Exactly solvable pieces for the spin-3/2 Heisenberg model on a bond-depleted triangular lattice, J = (1, 1, 1)

Spins 3/2 sit on an infinite triangular lattice with 1/9 of its bonds removed. Its 2D cell has nine sites (A1, A2, B, C1 to C6), and C3(0,1) is C3 shifted by (0,1) cells. Each cell's 24 bonds form three symmetry classes:
class 1, J₁ = 1: A1–C1, A1–C2, A1–C3(0,1), A1–C4(0,1), A1–C5(1,0), A1–C6(1,0), A2–C1(0,−1), A2–C2(−1,0), A2–C3(−1,0), A2–C4, A2–C5, A2–C6(0,−1) (making a connected net)
class 2, J₂ = 1: C1–C2, C1–C6, C2–C3, C3–C4, C4–C5, C5–C6 (making hexagons)
class 3, J₃ = 1: B–C1, B–C2, B–C3, B–C4, B–C5, B–C6 (making six-arm stars)
H = Σ J Sᵢ·Sⱼ counts each bond once, with ħ = 1. Bound the ground-state energy per site, e.

Decimal bounds are rounded outwards (lower ones down, upper ones up). Gaps and percentages come from the printed numbers.

Let cₖ be the mean of ⟨S·S⟩ over class k. The classes have 4/3, 2/3 and 2/3 bonds per site, so e = (4/3)c₁ + (2/3)c₂ + (2/3)c₃. An operator inequality on a small piece, averaged over its symmetry copies, constrains c₁, c₂ and c₃ in any state. Minimizing e under such constraints gives a lower bound. A piece's sites are numbered as listed, and a sum of spins shares its letter with its quantum number.

Single bonds allow −15/4 ≤ c₁, c₂, c₃ ≤ 9/4, so e ≥ −10, with the optimum c = (−15/4, −15/4, −15/4).

Stars.
(a) On the five-arm star {C1, A1, B, C2, C6, A2(0,1)}, K = S₂+…+S₆ and T = S₁+K give S₁·K = (1/2)T(T+1) − (1/2)K(K+1) − 15/8, with minimum −51/4 at (K, T) = (15/2, 6) (next −45/4 at (13/2, 5), then −39/4 at (11/2, 4)). Its bonds 1–2, 1–6 (class 1), 1–4, 1–5 (class 2) and 1–3 (class 3) give 2c₁ + 2c₂ + c₃ ≥ −51/4, which the last optimum's −75/4 violates.
(b) On the six-arm star {A1, C1, C2, C3(0,1), C4(0,1), C5(1,0), C6(1,0)}, K = S₂+…+S₇ and T = S₁+K give S₁·K = (1/2)T(T+1) − (1/2)K(K+1) − 15/8, with minimum −15 at (K, T) = (9, 15/2) (next −27/2 at (8, 13/2), then −12 at (7, 11/2)). Its six bonds of class 1 give 6c₁ ≥ −15, which the last optimum's −45/2 violates.
(c) The six-arm star {B, C1, C2, C3, C4, C5, C6} has the levels of (b). Its six bonds of class 3 give 6c₃ ≥ −15, which the last optimum's −45/2 violates.
By (a), (b) and (c), e = (1/3)(2c₁ + 2c₂ + c₃) + (1/9)(6c₁) + (1/18)(6c₃) ≥ −17/4 − 5/3 − 5/6 = −27/4, now at c = (−5/2, −21/8, −5/2).

Simplices.
(d) On the triangle {A1, C1, C2}, T = S₁+S₂+S₃ gives S₁·S₂ + S₁·S₃ + S₂·S₃ = (1/2)T(T+1) − 45/8, with minimum −21/4 at T = 1/2 (next −15/4 at 3/2, then −5/4 at 5/2). Its bonds 1–2, 1–3 (class 1) and 2–3 (class 2) give 2c₁ + c₂ ≥ −21/4, which the last optimum's −61/8 violates.
By (c) and (d), e = (1/9)(6c₃) + (2/3)(2c₁ + c₂) ≥ −5/3 − 7/2 = −31/6, now at c = (−5/2, −1/4, −5/2).

Complete multipartite pieces gain nothing, as c = (−5/2, −1/4, −5/2) still satisfies all 3 inequalities kept for these pieces, which aren't listed here.

Pieces with weighted inner bonds.
(e) On the three-triangle windmill {B, C1, C6, C2, C3, C4, C5}, K = S₂+S₃, L = S₄+S₅, M = S₆+S₇, N = K+L+M and T = S₁+N give 2S₁·N + S₆·S₇ + S₄·S₅ + S₂·S₃ = T(T+1) − N(N+1) + (1/2)M(M+1) + (1/2)L(L+1) + (1/2)K(K+1) − 15, with minimum −93/4 at (K, L, M, N, T) = (2, 2, 2, 6, 9/2), (2, 2, 3, 7, 11/2), (2, 3, 3, 8, 13/2) and (3, 3, 3, 9, 15/2) (next −89/4), up to swapping like groups of sites. Its bonds 2–3, 4–5, 6–7 (class 2) and 1–2, 1–3, 1–4, 1–5, 1–6, 1–7 (class 3), counted with their weights, give 3c₂ + 12c₃ ≥ −93/4, which the last optimum's −123/4 violates.
(f) On the three-triangle windmill {A1, C1, C2, C3(0,1), C4(0,1), C5(1,0), C6(1,0)}, K = S₂+S₃, L = S₄+S₅, M = S₆+S₇, N = K+L+M and T = S₁+N give 4S₁·N + 3S₆·S₇ + 3S₄·S₅ + 3S₂·S₃ = 2T(T+1) − 2N(N+1) + (3/2)M(M+1) + (3/2)L(L+1) + (3/2)K(K+1) − 165/4, with minimum −195/4 at (K, L, M, N, T) = (1, 1, 1, 3, 3/2), (1, 1, 2, 4, 5/2), (1, 2, 2, 5, 7/2) and (2, 2, 2, 6, 9/2) (next −183/4), up to swapping like groups of sites. Its bonds 1–2, 1–3, 1–4, 1–5, 1–6, 1–7 (class 1) and 2–3, 4–5, 6–7 (class 2), counted with their weights, give 24c₁ + 9c₂ ≥ −195/4, which the last optimum's −249/4 violates.
By (e) and (f), e = (1/18)(3c₂ + 12c₃) + (1/18)(24c₁ + 9c₂) ≥ −31/24 − 65/24 = −4, now at c = (−7/4, −3/4, −7/4).

Trial states give upper bounds.
Point the spins in a plane, with A1 at 0°, A2 at 0°, B at 0°, C1 at 135°, C2 at 225°, C3 at 135°, C4 at 225°, C5 at 135°, C6 at 225° in every cell. Then c₁ = (9/4)cos 135°, c₂ = (9/4)cos 90° and c₃ = (9/4)cos 135°, so e ≤ −3.1819.
Put C1, C2, C3, C4, C5 and C6 down and A1, A2 and B up in every cell. Then 12 of 12, 0 of 6 and 6 of 6 bonds are antiparallel, so c = (−9/4, 9/4, −9/4) and e ≤ −3.
On each antiparallel bond, with i up and j down, now apply exp(−2iθ SˣᵢSʸⱼ), and write s = sin θ, u = cos θ. These gates commute, and a partner of spin S shortens a site's mean spin by u^(2S). Summing 2S over a site's partners gives m = 18 (A1, A2, B) and 9 (C1, C2, C3, C4, C5, C6). With g = uᵐ⁻¹, a gated bond's ⟨S·S⟩ is multiplied by gᵢgⱼ + s(gᵢ + gⱼ), and any other's by u^(2S) for each partner that its ends don't share:
  c₁ = −(9/4)u²⁵ − (9/4)su⁸ − (9/4)su¹⁷
  c₂ = (9/4)u⁶
  c₃ = −(9/4)u²⁵ − (9/4)su⁸ − (9/4)su¹⁷
At s = 0.08, c ≈ (−2.42235, 2.20708, −2.42235) and e ≤ −3.3733.

Each row keeps the pieces above it, except in the last column. Gaps run from the exact fractions above to the −3.3733 of the gated state, relative to its magnitude.
pieces added | inequalities kept for these pieces (the strongest for each left side) | e ≥ | gap | e ≥ from these and single bonds
single bonds | 6 | −10.0000 | 196% | −10.0000
stars | 14 | −6.7500 | 100% | −6.7500
simplices | 2 | −5.1667 | 53% | −6.0000
complete multipartite pieces | 3 | −5.1667 | 53% | −8.0000
pieces with weighted inner bonds | 180 | −4.0000 | 19% | −4.0000
The last column also rests on:
  4c₁ ≥ −12, from equal weights on the square {A1, A2(1,0), C2, C5(1,0)} (opposite corners first)
  2c₂ + 2c₃ ≥ −12, from equal weights on the square {B, C1, C2, C6} (opposite corners first)
  for simplices, e = (2/3)c₃ + (2/3)(2c₁ + c₂) ≥ −5/2 − 7/2 = −6
  for complete multipartite pieces, e = (1/3)(4c₁) + (1/3)(2c₂ + 2c₃) ≥ −4 − 4 = −8
Of the inequalities kept in all rows together, 191 aren't printed above, as no bound in the table needs them.

So −4.0000 ≤ e ≤ −3.3733. The gated state leaves slack 0.8030 in (e) and 10.4773 in (f). Multiplied by 1/18 and 1/18, that is 7% and 93% of the gap of 0.6267. With e ≤ −3.3733, single bonds and the lettered inequalities force −2.500 ≤ c₁ ≤ −0.154; −2.500 ≤ c₃ ≤ −0.059.

Varying J₂ alone also uses:
  14c₂ + 13c₃ ≥ −189/4, from weights 7 (1–2, 1–3, 1–4) and 3 (2–3, 2–4) on the braced square {C1, B, C2, C6}
  14c₁ + 8c₂ ≥ −69/2, from weights 4 (1–2, 1–3, 1–4, 1–5) and 3 (2–3, 4–5) on the bow tie {C1, A1, C2, C6, A2(0,1)}
  7c₁ + 8c₂ + 7c₃ ≥ −69/2, from weights 4 (1–2, 1–3, 1–4, 1–5) and 3 (2–3, 4–5) on the bow tie {C1, A1, C2, B, C6}
  12c₁ + 3c₂ ≥ −93/4, from weights 2 (1–2, 1–3, 1–4, 1–5, 1–6, 1–7) and 1 (2–3, 4–5, 6–7) on the three-triangle windmill {A1, C1, C2, C3(0,1), C4(0,1), C5(1,0), C6(1,0)}
  9c₂ + 24c₃ ≥ −195/4, from weights 4 (1–2, 1–3, 1–4, 1–5, 1–6, 1–7) and 3 (2–3, 4–5, 6–7) on the three-triangle windmill {B, C1, C6, C2, C3, C4, C5}
The bound is then a broken line:
J₂ | optimal c | e ≥
0 to 3/4 | (−5/2, 9/4, −5/2) | −5 + (3/2)J₂
3/4 to 9/8 | (−7/4, −3/4, −7/4) | −7/2 − (1/2)J₂
9/8 to 12/7 | (−53/44, −97/44, −53/44) | −53/22 − (97/66)J₂
12/7 to 2 | (−105/92, −213/92, −105/92) | −105/46 − (71/46)J₂